Temple and Schur bounds for Cr₄ as a square with coupled diagonals

All 4 sites are Cr³⁺ (s = 3/2). H = Σ J Sᵢ·Sⱼ over 6 bonds (model values, cm⁻¹):
J = 18 on 1–4
J = 16 on 1–2, 2–3, 3–4
J = 10 on 1–3
J = 8 on 2–4
Bound E(S), the lowest energy of total spin S, and find the ground state's spin.

Bounds are rounded outwards (lower ones down, upper ones up), and the terms of Schur's sum are rounded up. Errors and differences come from the printed numbers.

With S(…) summing spins, H is H₀ = 10 S₁·S₃ + 8 S₂·S₄ + 16 S(1,3)·S(2,4) plus V = 2 S₁·S₄. If S(1,3) and S(2,4) have spins a and b, H₀ has Kambe's levels ε = −3 a(a+1) − 4 b(b+1) + 8 S(S+1) − 67.5. Also 2 S₁·S₄ ≥ −2×(3/2)×(3/2 + 1) = −7.5.

By Weyl, a sector's nth level is at least its nth ε − 7.5; ρ is this bound for n = 2. Its first Kambe state has ⟨H⟩ = η ≥ E, where each bond of V adds J × projection factors × the dot product of the groups it joins. V's squared elements w to other states follow from 6j symbols, and only nonzero ones are listed. Temple gives E ≥ η − Σw/(ρ − η) if η < ρ. The Schur complement gives E ≥ L if L < ρ and Σ w/(ε − 7.5 − L) ≤ η − L.

S = 0, 4 multiplets: (a, b) = (3, 3) at ε = −151.5, (2, 2) at −109.5, (1, 1) at −81.5, (0, 0) at −67.5.
  η = −151.5 + 2×(1/2)×(1/2)×(−12) = −157.5, and ρ = −117.
  To (2, 2) at −109.5: w = 2²×63/80 = 3.15
  Temple: E ≥ −157.5 − 3.15/40.5 ≥ −157.5778.
  Schur: L = −157.5777 works, as 3.15/40.5777 ≤ 0.07763 ≤ 0.0777.

S = 1, 9 multiplets: (a, b) = (3, 3) at ε = −135.5, (2, 3) at −117.5, (3, 2) at −111.5, (2, 2) at −93.5, …
  η = −135.5 + 2×(1/2)×(1/2)×(−11) = −141, and ρ = −125.
  To (2, 3) at −117.5: w = 2²×1/4 = 1
  To (3, 2) at −111.5: w = 2²×1/4 = 1
  To (2, 2) at −93.5: w = 2²×7/10 = 2.8
  Temple: E ≥ −141 − 4.8/16 ≥ −141.3000.
  Schur: L = −141.1767 works, as 1/16.1767 + 1/22.1767 + 2.8/40.1767 ≤ 0.06182 + 0.0451 + 0.0697 = 0.17662 ≤ 0.1767.

Diagonalization certifies −157.570091 ≤ E(0) ≤ −157.570090. Errors from that upper end, relative to η − E ≈ −157.5 + 157.57009 = 0.07009, with Schur and Ritz keeping the lowest Kambe states exactly:
  Weyl: ≥ −159 (2040%)
  Temple: ≥ −157.5778 (11%)
  1 state: ≥ −157.5777 (11%), ≤ −157.5 (100%)
  2 states: ≥ −157.570109 (0.027%), ≤ −157.56989 (0.29%)
  3 states: ≥ −157.570091 (<0.01%), ≤ −157.570090 (<0.01%)
Second-order perturbation theory, −157.5 − 3.15/42 ≈ −157.5750, is too low by 7.0% of η − E.

For other spins Weyl gives E(2) ≥ −111 from (3, 3), E(3) ≥ −63 from (3, 3), E(4) ≥ 1 from (3, 3), and no less for the rest. So S = 0 is lowest, by between −141.1767 + 157.57009 = 16.39339 and −141 + 157.570091 = 16.570091 cm⁻¹.